An exotic atom with one τ⁻, two K⁻ and one μ⁻ around a charge 5

One τ⁻, two K⁻ and one μ⁻, with masses rounded to 17, 14/3 and 1, move in the continuum around a fixed point charge, with Coulomb forces alone: H = Σ (pᵢ²/(2mᵢ) − 5/rᵢ) + Σ 1/rᵢⱼ. The K⁻ are bosons. Bound the lowest energy E.

Final and intermediate bounds are rounded outwards (lower ones down, upper ones up). Gaps come from the printed bounds.

1. No repulsion. The 1s orbitals have exponents 85, 70/3 and 5 and energies −425/2, −175/3 and −25/2, so E ≥ −425/2 − 2·(175/3) − 25/2 = −1025/3 ≥ −341.67.

2. Pair projections. By Cauchy–Schwarz, 1/rᵢⱼ is at least 1/⟨rᵢⱼ⟩ times the projector on both being in 1s. For 1s exponents a and b, ⟨r⟩ = 3/(2a) + 3/(2b) − (3a² + 7ab + 3b²)/(2(a + b)³). With lengths in units of 1/5:
τ⁻K⁻: ⟨r⟩ = 3/34 + 3/(28/3) − (3·17² + 7·17·(14/3) + 3·(14/3)²)/(2·(65/3)³) ≤ 0.3366, and 5/0.3366 ≥ 14.854
τ⁻μ⁻: ⟨r⟩ = 3/34 + 3/2 − (3·17² + 7·17 + 3·1²)/(2·18³) ≤ 1.504, and 5/1.504 ≥ 3.324
K⁻K⁻: ⟨r⟩ = 35/(16·(14/3)) ≤ 0.4688, and 5/0.4688 ≥ 10.665
K⁻μ⁻: ⟨r⟩ = 3/(28/3) + 3/2 − (3·(14/3)² + 7·(14/3) + 3·1²)/(2·(17/3)³) ≤ 1.544, and 5/1.544 ≥ 3.238
Leaving 1s costs at least 159.37 for τ⁻, 43.75 for K⁻ and 9.37 for μ⁻. The projectors commute, so it's enough to list the extra energy by how many of each species stay in 1s:
(1, 2, 1): 2·14.854 + 3.324 + 10.665 + 2·3.238 = 50.173
(1, 2, 0): 9.37 + 2·14.854 + 10.665 = 49.743
(1, 1, 1): 43.75 + 14.854 + 3.324 + 3.238 = 65.166
(0, 2, 1): 159.37 + 10.665 + 2·3.238 = 176.511
In all other cases the excitations alone cost more than the first row. The least is at (1, 2, 0), so E ≥ −1025/3 + 49.743 ≥ −291.93.

3. A trial state. The orbital e^(−ar) has ⟨p²⟩ = a² and ⟨1/r⟩ = a, and repels e^(−br) by ab(a² + 3ab + b²)/(a + b)³. Use e^(−84r) for τ⁻, e^(−18r) for K⁻ and e^(−2r) for μ⁻.
τ⁻: 84²/34 − 5·84 ≤ −212.47
K⁻: 18²/(28/3) − 5·18 ≤ −55.28
μ⁻: 2²/2 − 5·2 = −8
τ⁻K⁻: ⟨1/r⟩ = 84·18·(84² + 3·84·18 + 18²)/102³ ≤ 16.978
τ⁻μ⁻: ⟨1/r⟩ = 84·2·(84² + 3·84·2 + 2²)/86³ ≤ 1.998
K⁻K⁻: ⟨1/r⟩ = 5·18/8 = 11.25
K⁻μ⁻: ⟨1/r⟩ = 18·2·(18² + 3·18·2 + 2²)/20³ = 1.962
E ≤ −212.47 − 2·55.28 − 8 + 2·16.978 + 1.998 + 11.25 + 2·1.962 ≤ −279.90.

Result: −291.93 ≤ E ≤ −279.90. The gap is 19.5% of the trial energy's rise above step 1, 61.77. The trial orbitals correspond to charges of about 4.94 for τ⁻, 3.86 for K⁻ and 2.00 for μ⁻. Step 2 is limited by the escape of one μ⁻ from 1s, which saves 0.43 against (1, 2, 1).

Second case. One τ⁻, two K⁻ and one μ⁻, with masses rounded to 17, 14/3 and 1, move in the continuum around a fixed point charge, with Coulomb forces alone: H = Σ (pᵢ²/(2mᵢ) − 8/rᵢ) + Σ 1/rᵢⱼ.

1. No repulsion. The 1s orbitals have exponents 136, 112/3 and 8 and energies −544, −448/3 and −32, so E ≥ −544 − 2·(448/3) − 32 = −2624/3 ≥ −874.7.

2. Pair projections. With lengths in units of 1/8:
τ⁻K⁻: ⟨r⟩ = 3/34 + 3/(28/3) − (3·17² + 7·17·(14/3) + 3·(14/3)²)/(2·(65/3)³) ≤ 0.3366, and 8/0.3366 ≥ 23.76
τ⁻μ⁻: ⟨r⟩ = 3/34 + 3/2 − (3·17² + 7·17 + 3·1²)/(2·18³) ≤ 1.504, and 8/1.504 ≥ 5.31
K⁻K⁻: ⟨r⟩ = 35/(16·(14/3)) ≤ 0.4688, and 8/0.4688 ≥ 17.06
K⁻μ⁻: ⟨r⟩ = 3/(28/3) + 3/2 − (3·(14/3)² + 7·(14/3) + 3·1²)/(2·(17/3)³) ≤ 1.544, and 8/1.544 ≥ 5.18
Leaving 1s costs at least 408 for τ⁻, 112 for K⁻ and 24 for μ⁻.
(1, 2, 1): 2·23.76 + 5.31 + 17.06 + 2·5.18 = 80.25
(1, 2, 0): 24 + 2·23.76 + 17.06 = 88.58
(1, 1, 1): 112 + 23.76 + 5.31 + 5.18 = 146.25
(0, 2, 1): 408 + 17.06 + 2·5.18 = 435.42
In all other cases the excitations alone cost more than the first row. The least is at (1, 2, 1), so E ≥ −2624/3 + 80.25 = −9533/12 ≥ −794.5.

3. A trial state. Use e^(−135r) for τ⁻, e^(−32r) for K⁻ and e^(−5r) for μ⁻.
τ⁻: 135²/34 − 8·135 ≤ −543.9
K⁻: 32²/(28/3) − 8·32 ≤ −146.2
μ⁻: 5²/2 − 8·5 = −27.5
τ⁻K⁻: ⟨1/r⟩ = 135·32·(135² + 3·135·32 + 32²)/167³ ≤ 29.88
τ⁻μ⁻: ⟨1/r⟩ = 135·5·(135² + 3·135·5 + 5²)/140³ ≤ 4.99
K⁻K⁻: ⟨1/r⟩ = 5·32/8 = 20
K⁻μ⁻: ⟨1/r⟩ = 32·5·(32² + 3·32·5 + 5²)/37³ ≤ 4.83
E ≤ −543.9 − 2·146.2 − 27.5 + 2·29.88 + 4.99 + 20 + 2·4.83 ≤ −769.3.

Result: −794.5 ≤ E ≤ −769.3. The gap is 23.9% of the trial energy's rise above step 1, 105.4. The trial orbitals correspond to charges of about 7.94 for τ⁻, 6.86 for K⁻ and 5.00 for μ⁻.

Third case. One τ⁻, two K⁻ and one μ⁻, with masses rounded to 17, 14/3 and 1, move in the continuum around a fixed point charge, with Coulomb forces alone: H = Σ (pᵢ²/(2mᵢ) − 30/rᵢ) + Σ 1/rᵢⱼ.

1. No repulsion. The 1s orbitals have exponents 510, 140 and 30 and energies −7650, −2100 and −450, so E ≥ −7650 − 2·2100 − 450 = −12300.

2. Pair projections. With lengths in units of 1/30:
τ⁻K⁻: ⟨r⟩ = 3/34 + 3/(28/3) − (3·17² + 7·17·(14/3) + 3·(14/3)²)/(2·(65/3)³) ≤ 0.3366, and 30/0.3366 ≥ 89.12
τ⁻μ⁻: ⟨r⟩ = 3/34 + 3/2 − (3·17² + 7·17 + 3·1²)/(2·18³) ≤ 1.504, and 30/1.504 ≥ 19.94
K⁻K⁻: ⟨r⟩ = 35/(16·(14/3)) ≤ 0.4688, and 30/0.4688 ≥ 63.99
K⁻μ⁻: ⟨r⟩ = 3/(28/3) + 3/2 − (3·(14/3)² + 7·(14/3) + 3·1²)/(2·(17/3)³) ≤ 1.544, and 30/1.544 ≥ 19.43
Leaving 1s costs at least 5737.5 for τ⁻, 1575 for K⁻ and 337.5 for μ⁻.
(1, 2, 1): 2·89.12 + 19.94 + 63.99 + 2·19.43 = 301.03
(1, 2, 0): 337.5 + 2·89.12 + 63.99 = 579.73
(1, 1, 1): 1575 + 89.12 + 19.94 + 19.43 = 1703.49
(0, 2, 1): 5737.5 + 63.99 + 2·19.43 = 5840.35
In all other cases the excitations alone cost more than the first row. The least is at (1, 2, 1), so E ≥ −12300 + 301.03 ≥ −11999.0.

3. A trial state. Use e^(−510r) for τ⁻, e^(−135r) for K⁻ and e^(−27r) for μ⁻.
τ⁻: 510²/34 − 30·510 = −7650
K⁻: 135²/(28/3) − 30·135 ≤ −2097.3
μ⁻: 27²/2 − 30·27 = −445.5
τ⁻K⁻: ⟨1/r⟩ = 510·135·(510² + 3·510·135 + 135²)/645³ ≤ 124.41
τ⁻μ⁻: ⟨1/r⟩ = 510·27·(510² + 3·510·27 + 27²)/537³ ≤ 26.87
K⁻K⁻: ⟨1/r⟩ = 5·135/8 ≤ 84.38
K⁻μ⁻: ⟨1/r⟩ = 135·27·(135² + 3·135·27 + 27²)/162³ ≤ 25.63
E ≤ −7650 − 2·2097.3 − 445.5 + 2·124.41 + 26.87 + 84.38 + 2·25.63 ≤ −11878.7.

Result: −11999.0 ≤ E ≤ −11878.7. The gap is 28.6% of the trial energy's rise above step 1, 421.3. The trial orbitals correspond to charges of about 30.0 for τ⁻, 28.9 for K⁻ and 27.0 for μ⁻. Each particle outside 1s adds at least 278 in step 2, where (1, 2, 0) is the cheapest of all cases, so their mean number in the ground state is at most 120.3/278 ≤ 0.44.